Gap of a frustration-free condensate with 4 modes

N bosons with annihilators a, b, c, d have the Hamiltonian H/N, where H = 2B₁†B₁ + 2B₂†B₂ + B₃†B₃ + 3B₄†B₄ + 3B₅†B₅ + 3B₆†B₆ and
B₁ = a² − ad
B₂ = ab − ad
B₃ = ab − d²
B₄ = ac − ad
B₅ = b² − d²
B₆ = c² − d²
Bound the least nonzero level Δ as N → ∞.

All bounds are rounded outwards (lower ones down, upper ones up). The percentage width comes from the printed bounds.

H is a sum of positive terms hᵢⱼ, one for each pair of particles. On monomials in the creation operators it acts by differentiation, and is an integer matrix. Two particles: H = [[4,0,0,−2,0,0,0], [0,3,0,−2,0,0,−2], [0,0,3,−3,0,0,0], [−4,−2,−3,7,0,0,0], [0,0,0,0,6,0,−6], [0,0,0,0,0,6,−6], [0,−1,0,0,−6,−6,14]] on a²,ab,ac,ad,b²,c²,d²; and H = 0 on any other pair. So a pair term has norm at most 19.47.

Upper bounds. A condensate φ on which every B vanishes has zero energy. Move one boson to an eigenvector of the weighted sum of ∇B∇Bᵀ/|φ|². That state is an eigenstate of H/N up to an error of order 1/√N, so each nonzero eigenvalue x is at least Δ. For example, by amplitudes a:b:c:d,
1:1:1:1 has [[3,1,0,−4], [1,15,0,−16], [0,0,15,−15], [−4,−16,−15,35]]/4, x(4x³ − 68x² + 243x − 165) = 0, so Δ ≤ 0.8883.

Lower bounds. H² sums products of pair terms that coincide (≥ 0), share one particle (T) or are disjoint (R ≥ 0). If T + tR ≥ κH for n particles and some fixed t, averaging over the n-subsets of N particles gives T + tR(n − 3)/(N − 3) ≥ κH(N − 2)/(n − 2). For large N the left side is at most H², so Δ ≥ κ/(n − 2).

Lower bounds on Δ as n grows. Knabe's version uses only the n-particle gap ε and the pair term's norm, and the other columns are κ/(n − 2):
n | largest matrix | gap ε of H ≥ | Knabe (ε − 19.47)/(n − 2) | t = 0 | t = 1 | t = 100 | seconds
3 | 19 | 0.6498 | none | fails (≈ −2.0) | fails (≈ −2.0) | fails (≈ −2.0) | 0.02
4 | 35 | 0.9419 | none | fails (≈ −1.2) | fails (≈ −0.75) | fails (≈ −0.37) | 0.02
5 | 56 | 1.708 | none | fails (≈ −0.66) | fails (≈ −0.16) | 0.518 | 0.03
7 | 120 | 3.753 | none | fails (≈ −0.27) | 0.198 | 0.844 | 0.06
10 | 286 | 6.269 | none | fails (≈ −0.030) | 0.398 | 0.865 | 0.3

So 0.865 ≤ Δ ≤ 0.8883, a width of 2.6% of the upper bound. A worst state (uncertified) at n = 10, t = 100 has mean composition 30:24:23:23%, against 25:25:25:25% for the best condensate above.